Ground state of 3 logarithmic charges on the interval (−1, 1) beside 3 fixed charges

3 classical unit charges move on the interval (−1, 1), with the pair energy −ln|x − x′|. Each also has the energy U(x) = −3 ln|x + 1| − 2 ln|x| − 5 ln|x − 1|, from a charge 3 fixed at −1, a charge 2 fixed at 0 and a charge 5 fixed at 1. Find the lowest energy E₀, and how many charges lie on each side of 0.

Bounds, including the cost of any other n, are rounded outwards (lower ones down, upper ones up). Gaps come from the printed bounds.

With the order fixed, and the number n of charges left of 0, every term is convex, so the energy lies above its tangent plane and a stationary point is that sector's minimum. Following Stieltjes, let y = Π(x − x_i). The force on x_i from the other mobile charges is y″/(2y′), and must equal U′ = −3/(x + 1) − 2/x − 5/(x − 1). So (x³ − x)y″ + (20x² + 4x − 4)y′ vanishes at all 3 zeros of y, and is a multiple of y. The leading power fixes the factor as 66x + λ, with λ still free.

Moving 66xy to the left leaves a tridiagonal eigenvalue problem for λ:
1 ↦ −66x
x ↦ −46x² + 4x − 4
x² ↦ −24x³ + 8x² − 10x
x³ ↦ 12x³ − 18x²
The leading minors of λ minus this matrix, by the three-term recursion, are
λ
λ² − 4λ − 264
λ³ − 12λ² − 692λ + 2112
λ⁴ − 24λ³ − 980λ² + 12144λ + 88704

The last has 4 real roots. Each gives a y with a different n, as isolating its zeros in interval arithmetic shows, so every sector is covered. Σx and E use the unrounded zeros.
λ | Σx | zeros | n | E, at least
−26.189 | −1.591 | −0.756, −0.538, −0.297 | 3 | 9.2898
−5.359 | −0.723 | −0.71, −0.443, 0.43 | 2 | 8.017262
15.97 | 0.165 | −0.633, 0.272, 0.527 | 1 | 10.0114
39.578 | 1.149 | 0.18, 0.376, 0.593 | 0 | 15.4668
Each sector attains its E, so 8.017262 ≤ E₀ ≤ 8.017263, with n = 2. Any other n costs at least 1.2 more. For n = 2, y ≈ x³ + 0.7233x² − 0.1813x − 0.1353.

Cluster bounds, for comparison. Averaging over all subsets of m charges, E is 6/(m(m − 1)) times the mean energy of a subset in the weaker field tU, with t = (m − 1)/2. The same equation gives a subset's minimum. The last column is the gap per pair, relative to the unit coupling.
m | t | best positions | minimum | factor | lower bound | gap
2 | 1/2 | −0.631, 0.425 | 2.38629 | 3 | 7.158 | 29%